Bounds on the lowest ²B₂ and ⁴B₂ levels of LiHe₂⁴⁺ (isosceles triangle with apex angle 120°, R = 0.6 bohr)

Three electrons move in the continuum around fixed nuclei: He(1) and He(2) are each a distance R from Li, at an angle of 120°, where R = 0.6. In atomic units Ĥ = h₁ + h₂ + h₃ + 1/r₁₂ + 1/r₁₃ + 1/r₂₃, with h = −∇²/2 − 2/r_He(1) − 3/r_Li − 2/r_He(2). Energies omit the nuclear repulsion, 2·6/0.6 + 4/1.0392 ≈ 23.849. The point group is C2v, with He(1) at (0, 0.52, −0.13), Li at (0, 0, 0.17) and He(2) at (0, −0.52, −0.13). In each of the sectors ²B₂ (transforming like y) and ⁴B₂, the levels are E₀ ≤ E₁ ≤ …, with each multiplet counted once. Enclose E₀.

Bounds are rounded outwards (lower ones and ρ down, upper ones up). Percentage gaps come from the printed numbers.

The simplest bound unites the centres. With the hydrogen-like g_A = −∇²/2 − 7/r_A, h = (2/7)g_He(1) + (3/7)g_Li + (2/7)g_He(2), so dropping the repulsion and filling each g's shells gives at least −55.125 for doublets (1s² 2s) and −36.75 for quartets (1s 2s 2p). The states of h below −1.18 are counted by the eigenvalues above 1 of its Birman–Schwinger kernel. Expanding that in 1950 Sturmians, with a bound on the rest, shows that eigenvalue number 31 is at most 0.944, so there are only 30: 13×a₁ + 7×b₂ + 7×b₁ + 3×a₂. Gaussian orbitals |i⟩ approximate those, and 5×a₁ + 2×b₂ + a₂ + 2×b₁ more allow for correlation. Bounds on their residuals prove h ≥ Σ eᵢ|i⟩⟨i| − 1.18(1 − P), where P projects on all 40. These are the main ones used below, with their radius about the centre of charge, their mean inverse distance from each kind of centre (which shows where they sit) and their e:

orbital | √⟨r²⟩ | ⟨1/r_He(1)⟩ | ⟨1/r_Li⟩ | e
1a₁ | 0.503 | 1.80 | 3.16 | −11.170
1b₂ | 0.811 | 1.90 | 1.48 | −6.626
2a₁ | 0.914 | 1.33 | 1.63 | −5.370
1b₁ | 1.01 | 1.09 | 1.28 | −4.791
3a₁ | 1.3 | 0.91 | 1.22 | −4.119
4a₁ | 1.5 | 0.97 | 0.85 | −3.038
2b₂ | 1.6 | 0.81 | 0.79 | −2.825
1a₂ | 1.6 | 0.78 | 0.76 | −2.730
3b₂ | 1.9 | 0.75 | 0.70 | −2.716
5a₁ | 1.7 | 0.67 | 0.72 | −2.548
4b₂ | 2.8 | 0.46 | 0.46 | −1.576

Without repulsion a configuration has its bare energy, the sum of its e. Bazley's projection restores part of the repulsion: by Cauchy–Schwarz, 1/r₁₂ is at least the operator that is (Q r₁₂ Q)⁻¹ on a set Q of orbital pairs and 0 elsewhere. One use of it is to split Ĥ into pairs, as half the sum of hᵢ + hⱼ + 2/rᵢⱼ. Each term is then above −15.601 (³B₂) as a triplet and −18.773 (¹A₁) as a singlet. That gives (3/4)(−15.601 − 18.773) ≥ −25.781 for doublets, which have on average 3/2 pairs of each kind, and (3/2)(−15.601) ≥ −23.402 for quartets, whose three pairs are all triplets. With the three projected repulsions kept together, a state with an electron outside P is only known to lie above the other two electrons' bound plus that electron's −1.18. That is a ceiling on the bounds, at −20.491 − 1.18 = −21.671 for doublets and −16.675 − 1.18 = −17.855 for quartets. With all pairs in Q, the sectors with the lowest bounds are:

sector | lowest configuration | bare | configurations | E₀ ≥
²B₂ | (1a₁)² 1b₂ | −11.170 − 11.170 − 6.626 = −28.966 | 5325 | −24.739
²A₁ | (1a₁)² 2a₁ | −11.170 − 11.170 − 5.370 = −27.710 | 5790 | −23.662
²B₁ | (1a₁)² 1b₁ | −11.170 − 11.170 − 4.791 = −27.131 | 5325 | −23.260
²A₂ | (1a₁)² 1a₂ | −11.170 − 11.170 − 2.730 = −25.070 | 4880 | −21.932
⁴B₂ | 1a₁ 1b₂ 2a₁ | −11.170 − 6.626 − 5.370 = −23.166 | 2487 | −20.081
⁴A₂ | 1a₁ 1b₂ 1b₁ | −11.170 − 6.626 − 4.791 = −22.587 | 2362 | −19.597
⁴B₁ | 1a₁ 2a₁ 1b₁ | −11.170 − 5.370 − 4.791 = −21.331 | 2487 | −18.447
⁴A₁ | 1a₁ 2a₁ 3a₁ | −11.170 − 5.370 − 4.119 = −20.659 | 2544 | −18.307

The next bare energies in ²B₂ are (1a₁)² 2b₂ at −25.165, (1a₁)² 3b₂ at −25.056 and (1a₁)² 4b₂ at −23.916. The next bare energies in ⁴B₂ are 1a₁ 1b₂ 3a₁ at −21.915, 1a₁ 1b₂ 4a₁ at −20.834 and 1a₁ 1b₂ 5a₁ at −20.344. With Q limited to pairs of the lowest orbitals (150 s in all), the ceiling and the first two levels' bounds are:

orbitals | ²B₂ ceiling | E₀ ≥ | E₁ ≥ | ⁴B₂ ceiling | E₀ ≥ | E₁ ≥
2 | −21.927 | −25.211 | −23.573 | −17.971 | −22.162 | −20.911
3 | −21.898 | −25.174 | −23.544 | −17.965 | −20.905 | −20.345
4 | −21.891 | −25.167 | −23.537 | −17.965 | −20.905 | −20.345
6 | −21.846 | −25.088 | −23.492 | −17.940 | −20.309 | −19.450
9 | −21.841 | −25.042 | −22.301 | −17.922 | −20.272 | −19.411
13 | −21.832 | −25.033 | −22.290 | −17.921 | −20.246 | −19.404
30 | −21.811 | −24.992 | −22.254 | −17.910 | −20.218 | −19.360
35 | −21.791 | −24.939 | −22.223 | −17.901 | −20.174 | −19.339
40 | −21.671 | −24.739 | −22.073 | −17.855 | −20.081 | −19.248

For a normalized ψ of K symmetrized correlated Gaussians, λ = ⟨Ĥ⟩ is an upper bound and r = (Ĥ − λ)ψ is the residual. If λ < ρ ≤ E₁, then (Ĥ − E₀)(Ĥ − ρ) ≥ 0, which gives Temple's E₀ ≥ λ − ‖r‖²/(ρ − λ). Even with half its kinetic energy, h is certified to stay above −16.2. So with T the electrons' kinetic energy and any s > 0, Ĥ + c ≥ (T + s)/2 for c = 48.6 + s/2. Dividing the product by Ĥ + c discounts the residual's short wavelengths, and gives the weighted bound E₀ ≥ λ − μ(ρ + c)/(ρ − λ) for a certified μ ≥ 2⟨r|(T + s)⁻¹|r⟩. Both norms are rounded up far enough to cover the rounding of λ.

²B₂ has ρ = −22.073, s = 10 and c = 53.6:

K | λ | ‖r‖² | μ | Temple's bound | weighted bound | seconds
4 | −24.291 | 43.1 | 0.421 | −43.8 | −30.276 | 0.2
8 | −24.443 | 35.2 | 0.208 | −39.3 | −27.210 | 0.5
16 | −24.512 | 24.1 | 0.0901 | −34.40 | −25.677 | 1.4
32 | −24.545 | 12.9 | 0.0286 | −29.77 | −24.910 | 4.1
64 | −24.555 | 7.22 | 0.00805 | −27.47 | −24.658 | 15
128 | −24.5586 | 3.71 | 0.00173 | −26.06 | −24.5806 | 57
256 | −24.55926 | 1.95 | 0.000413 | −25.344 | −24.56450 | 210

In the last row ρ − λ = 2.48626, so the weighted bound subtracts 0.000413·31.527/2.48626 ≤ 0.00524.

⁴B₂ has ρ = −19.248, s = 10 and c = 53.6:

K | λ | ‖r‖² | μ | Temple's bound | weighted bound | seconds
4 | −19.589 | 42.4 | 0.626 | −144.0 | −82.652 | 0.2
8 | −19.835 | 31.2 | 0.292 | −73.0 | −36.924 | 0.5
16 | −19.963 | 24.4 | 0.122 | −54.1 | −25.825 | 1.4
32 | −20.011 | 14.9 | 0.0421 | −39.6 | −21.907 | 4.7
64 | −20.027 | 7.27 | 0.0123 | −29.36 | −20.570 | 15
128 | −20.032 | 3.94 | 0.00314 | −25.06 | −20.170 | 56
256 | −20.0332 | 2.03 | 0.000704 | −22.62 | −20.0640 | 230

In the last row ρ − λ = 0.7852, so the weighted bound subtracts 0.000704·34.352/0.7852 ≤ 0.0308.

Here are the lower bounds together. In brackets is each one's gap to the best upper bound, relative to the ionization energy (the ion's ground energy, from a separate trial function, less this level's upper bound: −20.373 + 24.559 = 4.186 for ²B₂) and the mean electron repulsion (2.972 for ⁴B₂).

method | ²B₂ | ⁴B₂
united centres | −55.125 (730%) | −36.75 (562%)
bare | −28.966 (105%) | −23.166 (105%)
pairs | −25.781 (29%) | −23.402 (113%)
Bazley, 40 orbitals | −24.739 (4.3%) | −20.081 (1.6%)
Temple | −25.344 (19%) | −22.62 (87%)
weighted | −24.56450 (0.13%) | −20.0640 (1.0%)
E₀ ∈ | [−24.56450, −24.55926] | [−20.0640, −20.0332]

⁴B₂ − ²B₂ is in [4.49526, 4.53130], and the first row whose bound on ⁴B₂ proves that order is "bare". Adding at least 23.849 for the centres puts ²B₂ above −0.716, at least 8.506 above separated ground-state Li⁺ + He⁺ + He²⁺ (at most −(3 − 5/16)² − 2 ≤ −9.222, by a screened 1s² trial function). Adding at least 23.849 for the centres puts ⁴B₂ above 3.785, at least 12.285 above separated ground-state Li²⁺ + He⁺ + He⁺ (−9/2 − 2 − 2 = −8.5). The lowest doublet is ²B₂, as the same methods give ²A₁ ≥ −23.662, ²B₁ ≥ −23.260 and ²A₂ ≥ −21.932. The lowest quartet is ⁴B₂, as the same methods give ⁴A₂ ≥ −19.597, ⁴B₁ ≥ −18.447 and ⁴A₁ ≥ −18.307. The last trial functions have these means, which are not bounds (Σ runs over the electrons or their pairs, and equivalent centres are averaged):

state | kinetic energy | r₁₂ | Σ1/rᵢⱼ | Σ1/r_He(1) | Σ1/r_Li
²B₂ | 13.916 | 0.942 | 4.131 | 5.275 | 7.168
⁴B₂ | 13.764 | 1.19 | 2.972 | 4.780 | 5.883